Bounds on ground-state correlations in the spinless t–V model on the Union Jack lattice at n = 1/2

Spinless fermions move on an infinite two-dimensional lattice with sites A and B in each cell. Each cell's bonds, with the far end's cell offset in brackets, are of two types:
  α (half-diagonals): A–B, B–A(1,0), B–A(0,1), B–A(1,1)
  β (sides): A–A(1,0), A–A(0,1)
Coordination numbers are 8 for A, and 4 for B.

  H = Σ_bonds [−t T_ij + V q_i q_j],

with T_ij = c†_i c_j + h.c. and q_i = n_i − ½. Here t = 1 and V = −0.5. There are n = 1/2 fermions per site, or 1 per cell, and e is the ground-state energy per site. What can be proved about ⟨q(A00) q(B00)⟩ and ⟨T(A00,B00)⟩ and about other local means, in any ground state averaged over the translations and point symmetries of H? Sites are named by position, so B10 is site B of cell (1,0).

Bounds and proved ranges are rounded outwards (lower ends down, upper ends up), and a tiny safety margin can shift even round values. Percentages and ratios come from the printed numbers.

The state's expectation values (moments) have the given density, and obey four more kinds of constraint. Minimizing and maximizing a mean over all symmetric moments that do so is a semidefinite program, whose dual certifies the range.

Positivity: ⟨O†O⟩ ≥ 0 for every O on one bond, and for all linear combinations of the following. Operators are taken from windows: those of radius 0 to 2, counted in bonds, around the sites A00 A01 hold 2, 14 and 34 sites. The largest supplies c_i. That of radius 1 supplies n_i; c†_i c_j; c_i c_j; q_i c_j. Here a pair i, j is a bond. Adjoints are included. Positivity is also imposed for all O on the sites B00 A01 B01 A02 B02 A11 A12. These involve 814 moments and give e ≥ −0.9745.

Energy: a ground state lies below every trial state. Uncorrelated sites, filled at random, have energy 0. A Hartree–Fock state with about equal densities on equivalent sites gives e ≤ −0.9393. Separate strips holding 13/15 of the bonds, in matrix-product states of bond dimension 50, give e ≤ −0.8700. So the moments' energy is held below −0.9393.

Stationarity: ⟨[H, O]⟩ = 0 for every number-conserving O. A search among O of low degree gave six independent equations with no new moments, raising the bound to −0.9744. An example follows.
O = c†_i c_j − h.c., with i = B11, j = A11, gives after merging equivalent terms
  −2⟨q(A11)⟩ + 2⟨q(B11)⟩ + 2⟨T(A11,B11)⟩ − 2⟨T(A11,A12)⟩ − ⟨T(A11,A22)⟩ + 2⟨T(A01,B11)⟩ + 2⟨T(B01,B11)⟩ + ⟨T(B00,B11)⟩ − 0.5⟨q(A11) T(B11,A22)⟩ + ⟨q(A01) T(A11,B11)⟩ + ⟨q(B01) T(A11,B11)⟩ + 0.5⟨q(B00) T(A11,B11)⟩ = 0.
Without stationarity, the moments found at the lowest and highest ⟨q(A00) q(B00)⟩ make it 0.26 and −0.15.

Stability: the state is a ground state of H − μN for some chemical potential μ, so ⟨O†[H − μN, O]⟩ ≥ 0. This is imposed for linear combinations of one-site operators from the window of radius 1. Since μ is unknown, they have to conserve N. For Hermitian O it is the sum rule ⟨[O, [H, O]]⟩ ≥ 0:
  O = q(A00) gives 4⟨T(A00,B00)⟩ + 4⟨T(A00,A01)⟩ ≥ 0.

The table has the proved ranges as constraints are added, and then as some are weakened again.
constraints | ⟨q(A00) q(B00)⟩ | ⟨T(A00,B00)⟩ | seconds
single bonds and energy | −0.250 to 0.250 | −0.075 to 1.000 | <0.1
positivity and energy | −0.064 to 0.039 | 0.304 to 0.405 | 10
+ stationarity | −0.060 to 0.038 | 0.318 to 0.391 | 9
+ stability | −0.060 to 0.038 | 0.318 to 0.391 | 8
no energy ceiling | −0.224 to 0.250 | −0.001 to 0.391 | 4
no energy ceiling and no stability | −0.224 to 0.250 | −0.395 to 0.391 | 5
For ⟨q(A00) q(B00)⟩, stationarity narrows the range by 4.9%. With no ceiling it is 4.8 times as wide. For ⟨T(A00,B00)⟩, stationarity narrows the range by 28%. With no ceiling it is 5.4 times as wide, and there stability cuts 50% of the range.

With all constraints, the proved ranges are these, beside uncertified values.
mean | bonds apart | proved range | best trial state
⟨q(B00)⟩ | 0 | −0.025 to 0.125 | 0.072
⟨q(A00)⟩ | 0 | −0.125 to 0.025 | −0.072
⟨T(A00,B00)⟩ | 1 | 0.318 to 0.391 | 0.370
⟨T(A00,A01)⟩ | 1 | 0.164 to 0.293 | 0.244
⟨T(B00,B11)⟩ | 2 | −0.284 to 0.210 | 0.047
⟨T(B00,B01)⟩ | 2 | −0.290 to 0.037 | −0.244
⟨T(A00,B01)⟩ | 2 | −0.158 to −0.030 | −0.108
⟨T(A00,A11)⟩ | 2 | −0.197 to 0.046 | −0.048
⟨T(A00,A20)⟩ | 2 | −0.166 to 0.128 | −0.013
⟨q(A00) q(B00)⟩ | 1 | −0.060 to 0.038 | −0.039
⟨q(A00) q(A01)⟩ | 1 | −0.044 to 0.053 | −0.010
⟨q(A00) q(A11)⟩ | 2 | −0.078 to 0.080 | 0.005
⟨q(A00) q(A20)⟩ | 2 | −0.105 to 0.113 | 0.005
⟨q(B00) q(B01)⟩ | 2 | −0.109 to 0.093 | −0.010
⟨q(A00) q(B01)⟩ | 2 | −0.071 to 0.078 | −0.008
⟨q(B00) q(B11)⟩ | 2 | −0.123 to 0.124 | 0.005

The ranges prove, for instance, ⟨T(A00,B00)⟩ > ⟨T(A00,A01)⟩. The energy itself is known to 3.7% of the 0.9393 gained over the uncorrelated sites: −0.9744 ≤ e ≤ −0.9393.